Blume–Emery–Griffiths model on the kagome lattice, with J₁, J₂, J₃, J₃′, K₁ and D

The infinite kagome lattice consists of the integer points (x, y) with x and y not both even, with metric R² = x² + xy + y². Each site has a spin S = 0 or ±1, and H = Σ J SᵢSⱼ + Σ K Sᵢ²Sⱼ² + Σ D Sᵢ², counting each pair once, with couplings labelled by symmetry class.

class | R² | example | pairs per site
1 | 1 | (1,0) to (0,1) | 2
2 | 3 | (−1,0) to (0,1) | 2
3 | 4 | (0,1) to (2,1), a site at its midpoint | 2
3′ | 4 | (−1,0) to (1,0), no site at its midpoint | 1

Bound the ground-state energy per site, E₀, for (J₁, J₂, J₃, J₃′, K₁, D) = (−8, 4, 2, 4, −3, 6), (3, 1, 1, 1, −3, 4), (−12, 9, 8, −6, 2, 17) and (4, 2, 1, 1, 1, 2).

With spatial averages Q = ⟨S²⟩, C = ⟨SᵢSⱼ⟩ and X = ⟨Sᵢ²Sⱼ²⟩, the energy per site is E = 2J₁C₁ + 2J₂C₂ + 2J₃C₃ + J₃′C₃′ + 2K₁X₁ + DQ. An inequality that holds in every state of a small cluster can be averaged over all the cluster's symmetry images. That makes it a linear constraint on these moments in any configuration, periodic or not. Below, a, b, c, … are the values on a cluster's sites, in order, and brackets give the classes of their pairs. Each step adds a constraint that the last optimum violates, and minimizes E again. The steps were picked from a wider search, with the final certificate known.

For (−8, 4, 2, 4, −3, 6), E = 6Q − 16C₁ + 8C₂ + 4C₃ + 4C₃′ − 6X₁. Term by term, E ≥ −38 at the moments (Q, C₁, C₂, C₃, C₃′, X₁) = (0, 1, −1, −1, −1, 1).
On the pair a (1,0), b (0,1) [in class 1], the integer N = a−b has ⟨N⟩ = 0 and ⟨N²⟩ = 2Q − 2C₁, so N(N−1) ≥ 0 gives L₁ = Q − C₁ ≥ 0. It was −1 at the last optimum; now linear programming gives E ≥ −32 at (1, 1, −1, −1, −1, 1).
On the triangle a (1,0), b (−1,1), c (0,1) [ac, bc in class 1; ab in 2], (2c−a−b)(2c−a−b−1) ≥ 0 gives L₂ = 3Q − 4C₁ + C₂ ≥ 0. It was −2; now E ≥ −24 at (1, 1/2, −1, −1, −1, 1).
On the sites of L₂, a² + b² + 2c² + 2ab − 2ac − 2bc − a²c² − b²c² ≥ 0 in all 3³ states, so L₃ = 2Q − 2C₁ + C₂ − X₁ ≥ 0. It was −1; now E ≥ −18 at (1, 1/2, −1, −1, −1, 0).
On the sites of L₁, −a² − b² + a²b² ≥ −1 in all 3² states, so L₄ = 1 − 2Q + X₁ ≥ 0. It was −1; now E ≥ −16 at (1, 1, 1, −1, −1, 1).
On (1,0), (3,0), (1,2) [ac, bc in 3; ab in 3′], a² + b² + 2ab + ac + bc ≥ 0 in all 3³ states, so L₅ = Q + C₃ + C₃′ ≥ 0. It was −1; now E ≥ −12 at (1, 1, 1, −1, 0, 1).
The certificate is E + 12 = 8L₃ + 2L₄ + 4L₅ + 10(1 − Q), in which no term is negative. From above, a search of periodic cells suggests S = −1 at (1,0), (0,1), (1,1), (2,1), (1,2), (1,3); otherwise S = +1, with periods (4,0), (0,4) (12-site 2×2 cell). Per cell SᵢSⱼ sums to 8 over 24, −8 over 24, 0 over 24 and −12 over 12 pairs, and the moments are (1, 1/3, −1/3, 0, −1, 1), so E₀ = −12.
Relative to the ordering energy (a uniformly random configuration’s energy minus this one’s), 4/3 + 12 = 40/3, the gap went 195%, 150%, 90%, 45%, 30%, 0, and dropping one constraint reopens it to 60% (L₃), 15% (L₄) or 30% (L₅). The simpler choice of S = −1 where y ≡ 1 mod 4; S = +1 for 3; otherwise S = 0 (6-site cell) has moments (2/3, 1/3, −1/3, 0, −2/3, 1/3), so the certificate's nonzero term is 1 − Q = 1/3, and it lies 10·(1/3) = 10/3 above the lower bound.

For (3, 1, 1, 1, −3, 4), E = 4Q + 6C₁ + 2C₂ + 2C₃ + C₃′ − 6X₁. With L₁ to L₅, E ≥ −15 at (0, −1, −1, −1, 1, 1).
On the sites of L₁, a² + b² − 2a²b² ≥ 0 in all 3² states, so L₆ = Q − X₁ ≥ 0. It was −1; now E ≥ −12 at (1, −1, −1, −1, 0, 1).
On (1,0), (0,1), (1,1) [all pairs in class 1], 2a² + 2b² + 2c² + 3ab + 3ac + 3bc − a²b² − a²c² − b²c² ≥ 0 in all 3³ states, so L₇ = 2Q + 3C₁ − X₁ ≥ 0. It was −2; now E ≥ −8 at (1, −1/3, −1, −1, 0, 1).
On the sites of L₅, ab + ac + bc ≥ −1 in all 3³ states, so L₈ = 1 + 2C₃ + C₃′ ≥ 0. It was −1; now E ≥ −7 at (1, −1/3, −1, −1, 1, 1).
On (1,−1), (−1,0), (0,1) [all pairs in class 2], ab + ac + bc ≥ −1 in all 3³ states, so L₉ = 1 + 3C₂ ≥ 0. It was −2; now E ≥ −17/3 at (1, −1/3, −1/3, −1, 1, 1).
On a (1,0), b (0,1), c (1,1), d (2,1) [ab, ac, bc, cd in 1; ad in 2; bd in 3], a² + b² + c² + 2ab + 2ac + ad + 2bc + bd + cd ≥ 0 in all 3⁴ states, so L₁₀ = 3Q + 7C₁ + C₂ + C₃ ≥ 0. It was −2/3, but (1, −1/3, −1/3, −1/3, −1/3, 1) still reaches −17/3.
On a (1,−1), b (1,0), c (−1,1), d (0,1), e (1,1), add these lines, whose means follow the arrows:
  a² + b² + c² + d² → 4Q
  ab + bd + be + cd + de → 5C₁
  ad + bc → 2C₂
  ae + ce → 2C₃
  ac → C₃′
  −(a²b² + c²d²) → −2X₁
Over 3⁵ states the least sum is 0, so L₁₁ = 4Q + 5C₁ + 2C₂ + 2C₃ + C₃′ − 2X₁ ≥ 0. It was −4/3; now E ≥ −13/3 at (1, −1/3, −1/3, −1/3, 1, 1).
The certificate is E + 13/3 = (1/3)L₇ + L₁₁ + (2/3)(1 − Q) + (11/3)(1 − X₁). Take S = −1 where 2x + y ≡ 0, 1 mod 4; otherwise S = +1 (6-site cell). Per cell SᵢSⱼ sums to −4 over 12, 4 over 12, −4 over 12 and −2 over 6 pairs, and the moments are (1, −1/3, 1/3, −1/3, −1/3, 1), so E₀ = −13/3.
Relative to the ordering energy, 13/3, the gap went 246%, 177%, 85%, 62%, 31%, 31%, 0, and dropping one constraint reopens it to 5.1% (L₇) or 31% (L₁₁). The simpler choice of S = −1 where x ≡ 0 mod 2; otherwise S = +1 (3-site cell) has moments (1, −1/3, −1/3, 1, 1, 1), so the certificate's nonzero term is L₁₁ = 8/3, and it lies 8/3 above the lower bound.

For (−12, 9, 8, −6, 2, 17), E = 17Q − 24C₁ + 18C₂ + 16C₃ − 6C₃′ + 4X₁. With L₁ to L₁₁, E ≥ −53/2 at (1/2, 7/24, −1/3, −1, 1, 0).
On the sites of L₁, −ab + a²b² ≥ 0 in all 3² states, so L₁₂ = −C₁ + X₁ ≥ 0. It was −7/24; now E ≥ −221/9 at (1/3, 1/9, −1/3, −1, 1, 1/9).
On (0,1), (1,1), (2,1) [ab, bc in 1; ac in 3], a² + c² − ab + 2ac − bc ≥ 0 in all 3³ states, so L₁₃ = Q − C₁ + C₃ ≥ 0. It was −7/9; now E ≥ −38/3 at (2/3, 1/3, −1/3, −1/3, 1, 1/3).
On the regular hexagon a (0,−1), b (1,−1), c (−1,0), d (1,0), e (−1,1), f (0,1) [ab, ac, bd, ce, df, ef in 1; ad, ae, bc, bf, cf, de in 2; af, be, cd in 3′], N = a−b−c+d+e−f has ⟨N⟩ = 0 and ⟨N²⟩ = 6Q − 12C₁ + 12C₂ − 6C₃′, so N(N−1) ≥ 0 gives L₁₄ = Q − 2C₁ + 2C₂ − C₃′ ≥ 0. It was −5/3; now E ≥ −35/8 at (1/2, −3/32, −1/4, −19/32, 3/16, 0).
On the sites of L₅, a² + b² + 2c² + 2ab + 3ac + 3bc ≥ 0 in all 3³ states, so L₁₅ = 2Q + 3C₃ + C₃′ ≥ 0. It was −19/32; now E ≥ −79/30 at (1/2, −2/15, 1/15, −19/30, 9/10, 0).
On (−1,0), (1,0) [in class 3′], (a−b)(a−b−1) ≥ 0 gives L₁₆ = Q − C₃′ ≥ 0. It was −2/5; now E ≥ −5/2 at (1/2, 0, 0, −1/2, 1/2, 0).
On the sites of L₇, −a² − b² − c² + a²b² + a²c² + b²c² ≥ −1 in all 3³ states, so L₁₇ = 1 − 3Q + 3X₁ ≥ 0. It was −1/2; now E ≥ −2 at (2/3, 0, 0, −2/3, 2/3, 1/3).
The certificate is E + 2 = L₄ + 6L₁₃ + 9L₁₄ + (10/3)L₁₅ + (1/3)L₁₆ + L₁₇. Take S = −1 at (1,0), (3,0), (0,1), (0,3); S = +1 at (2,1), (1,2), (3,2), (2,3); otherwise S = 0, with periods (4,0), (0,4) (12-site 2×2 cell). Per cell SᵢSⱼ sums to 0 over 24, 0 over 24, −16 over 24 and 8 over 12 pairs, which matches the optimum, so E₀ = −2.
Relative to the ordering energy, 118/9 + 2 = 136/9, the gap went 162%, 149%, 71%, 16%, 4.2%, 3.3%, 0, and dropping one constraint reopens it to 2.2% (L₄), 33% (L₁₃), 57% (L₁₄), 10% (L₁₅), 0.74% (L₁₆) or 3.3% (L₁₇). For general couplings the multipliers are 2J₃ − J₃′ − 2K₁ − D on L₄, −2J₁ − 2J₂ on L₁₃, J₂ on L₁₄, (2J₁ + 2J₂ + 2J₃)/3 on L₁₅, (2J₁ − J₂ + 2J₃ − 3J₃′)/3 on L₁₆ and (J₃′ + 4K₁ + D − 2J₃)/3 on L₁₇. Varying J₂ alone, the proof holds for 4 ≤ J₂ ≤ 10.

For (4, 2, 1, 1, 1, 2), E = 2Q + 8C₁ + 4C₂ + 2C₃ + C₃′ + 2X₁. With L₁ to L₁₇, E ≥ −28/15 at (11/30, −1/5, −1/3, 19/30, −1, 1/30).
On the sites of L₁, ab + a²b² ≥ 0 in all 3² states, so L₁₈ = C₁ + X₁ ≥ 0. It was −1/6; now E ≥ −5/3 at (2/3, −1/3, −1/3, 2/3, −1, 1/3).
On the regular hexagon a (0,−1), b (1,−1), c (−1,0), d (1,0), e (−1,1), f (0,1), add:
  a² + b² + c² + d² + e² + f² → 6Q
  2(ab + ac + bd + ce + df + ef) → 12C₁
  2(ad + ae + bc + bf + cf + de) → 12C₂
  2(af + be + cd) → 6C₃′
Over 3⁶ states the least sum is 0, so L₁₉ = Q + 2C₁ + 2C₂ + C₃′ ≥ 0. It was −5/3; now E ≥ −40/33 at (2/3, −2/11, −1/3, −13/33, 4/11, 1/3).
On a (1,0), b (0,1), c (1,1), d (2,1), e (1,2), add:
  a² + b² + d² + e² → 4Q
  2(ab + de) + ac + bc + cd + ce → 8C₁
  2(ad + be) → 4C₂
  2(ae + bd) → 4C₃
Over 3⁵ states the least sum is 0, so L₂₀ = Q + 2C₁ + C₂ + C₃ ≥ 0. It was −14/33; now E ≥ −5/9 at (5/9, −2/9, −5/18, 1/6, 4/9, 2/9).
On the sites of L₂₀, add:
  2c² + a² + b² + d² + e² → 6Q
  3(ac + bc + cd + ce) + 2(ab + de) → 16C₁
  2(ad + be) → 4C₂
  2(ae + bd) → 4C₃
Over 3⁵ states the least sum is 0, so L₂₁ = 3Q + 8C₁ + 2C₂ + 2C₃ ≥ 0. It was −1/3; now E ≥ −4/9 at (4/9, −1/9, −2/9, 0, 2/9, 1/9).
The certificate is E + 4/9 = (4/9)L₁₇ + (2/3)L₁₈ + L₁₉ + (4/3)L₂₀ + (1/3)L₂₁. Take S = −1 where 5x + y ≡ 1, 3 mod 12; S = +1 for 7, 9; otherwise S = 0 (18-site cell). Per cell SᵢSⱼ sums to −4 over 36, −8 over 36, 0 over 36 and 4 over 18 pairs, which matches the optimum, so E₀ = −4/9.
Relative to the ordering energy, 20/9 + 4/9 = 8/3, the gap went 53%, 46%, 29%, 4.2%, 0, and dropping one constraint reopens it to 4.8% (L₁₇), 2.1% (L₁₈), 46% (L₁₉), 6.4% (L₂₀) or 4.2% (L₂₁). For general couplings the multipliers are (J₂ − J₃ − J₃′)/2 on L₁₄, (2J₁ + 4J₂ − 2J₃′ − 2K₁ − 4D)/9 on L₁₇, (2J₃′ + 8K₁ + 4D − 2J₁ − 4J₂)/3 on L₁₈, (J₂ − J₃ + J₃′)/2 on L₁₉, (12J₃ + 4J₃′ + 4K₁ + 2D − 4J₁ − 2J₂)/3 on L₂₀ and (2J₁ + J₂ − 3J₃ − 2J₃′ − 2K₁ − D)/3 on L₂₁. Varying D alone, the proof holds for 3/2 ≤ D ≤ 3. Above 3 the structure is beaten by S = 0 everywhere, with moments (0, 0, 0, 0, 0, 0).

The searches whose results were kept took 0.3 s.